Quantum bond vibrations in the anion of triphenylene, C₁₈H₁₂⁻

In a Su–Schrieffer–Heeger model without Coulomb terms, 19 π electrons in all, each of spin ½, move on 18 carbon atoms, bonded along 1–2–3–4–5–6–1, 4–18–13–14–15–16–17–18, 5–7–8–9–10–11–12–13, 7–12. The one-electron matrix h has −t on each of the 21 bonds, and each t is the coordinate of its own untruncated oscillator, with the potential (t − 1)²/κ and the quantum ω. In units of an unstrained bond's hopping, κ = 0.6 and ω = 0.05. Enclose the ground energy E, counted from the free oscillators' zero-point energy.

Bounds are rounded outwards (lower ones down, upper ones up), and both terms of a bond's energy are rounded so as to lower it. The tables' gaps come from the printed numbers.

At t = 1, det(x + h) = (x³ + 3x² − 3)(x³ − 3x² + 3)(x⁶ − 6x⁴ + 9x² − 3)². The occupied Hückel levels are −2.532, −1.970, −1.970, −1.347, −1.286, −1.286, −0.879, −0.684, −0.684, 0.684, the last singly, which before rounding give −24.590. A Lewis structure that doubles 1–6, 2–3, 4–18, 5–7, 8–9, 10–11, 12–13, 14–15, at t = 1.6, gives E ≤ −8·2.6 = −20.8.

At any geometry the electrons' energy is at least −tr|X| + μ, with X = h − μ, and tr|X| ≤ tr(A + XA⁻¹X)/2 for every matrix A > 0. That is quadratic in the t's, so H lies above a set of softened harmonic oscillators. For μ = 0 and a diagonal A, each atom adds −A/2. A bond gains −ct², with c the mean of 1/A on its two atoms, and its ground energy is −c/(1 − κc) + (ω/2)(√(1 − κc) − 1).
A = 2.1, as in McClelland's bound, gives E ≥ −18·1.05 − 21(0.6667 + 0.0039) = −32.9826. Better, take A = 2 on the twelve atoms with two bonds and 2.4 on the six atoms with three bonds:
nine bonds of type 2–2: c = 1/2, 1 − κc = 7/10, energy −0.7143 − 0.0041
six bonds of type 2–3: c = 11/24, 1 − κc = 29/40, energy −0.6322 − 0.0038
six bonds of type 3–3: c = 5/12, 1 − κc = 3/4, energy −0.5556 − 0.0034
So E ≥ −(12·2 + 6·2.4)/2 − 9·0.7184 − 6·0.636 − 6·0.559 = −32.8356.

From above, relaxing the bonds to t = 1 + κp, with p the bond order, moves the levels to −3.35, −2.70, −2.68, −1.83, −1.75, −1.74, −1.24, −0.99, −0.89, 0.89, at an elastic cost of 4.426. From the unrounded levels, that determinant gives E ≤ −29.005, and mixing in states with one phonon and one electron–hole pair gives E ≤ −29.045 (50 ms). The tables give upper minus lower bound relative to the upper bound's gain over Hückel, here 4.455. The choice A = |X|, with μ at the Fermi level, makes the inequality exact at one geometry, but here μ lies on the half-filled level, so |X| is singular. The first two rows are worked above, and the last bound is a separate certificate with a full matrix A.
A | E ≥ | gap
a number | −32.9826 | 88%
by number of bonds | −32.8356 | 85%
optimized (30 ms) | −29.373 | 7.4%

The optimized A leaves frequencies of 0.33 to 0.82 times ω. Against the determinant it loses 0.368, 42% of that in the potential's minimum and 58% in zero-point energy, while the phonon admixture gains 0.040. Uncertified:
bonds | relaxed t | mean t in the lower bound
1–2 | 1.40 | 1.36
1–6, 2–3 | 1.38 | 1.41
3–4, 5–6 | 1.37 | 1.35
4–5 | 1.34 | 1.31
4–18, 5–7 | 1.24 | 1.26
7–8, 17–18 | 1.38 | 1.35
7–12, 13–18 | 1.29 | 1.31
8–9, 16–17 | 1.40 | 1.41
9–10, 15–16 | 1.34 | 1.36
10–11, 14–15 | 1.45 | 1.41
11–12, 13–14 | 1.31 | 1.35
12–13 | 1.32 | 1.26

one change | range of relaxed t | E ≥, optimized A | E ≤ | gap
ω = 0.03 | as above | −29.283 | −29.030 | 5.7%
ω = 0.3 | as above | −30.163 | −29.189 | 21%
ω = 0.5 | as above | −30.662 | −29.280 | 29%
ω = 1 | as above | −31.757 | −29.457 | 47%
κ = 0.1 | 1.04 to 1.07 | −25.442 | −25.334 | 15%
κ = 0.2 | 1.09 to 1.15 | −26.239 | −26.077 | 11%
κ = 0.3 | 1.13 to 1.22 | −27.027 | −26.819 | 9.3%
κ = 1.2 | 1.46 to 1.92 | −34.068 | −33.499 | 6.4%
κ = 1.5 | 1.56 to 2.16 | −36.439 | −35.729 | 6.4%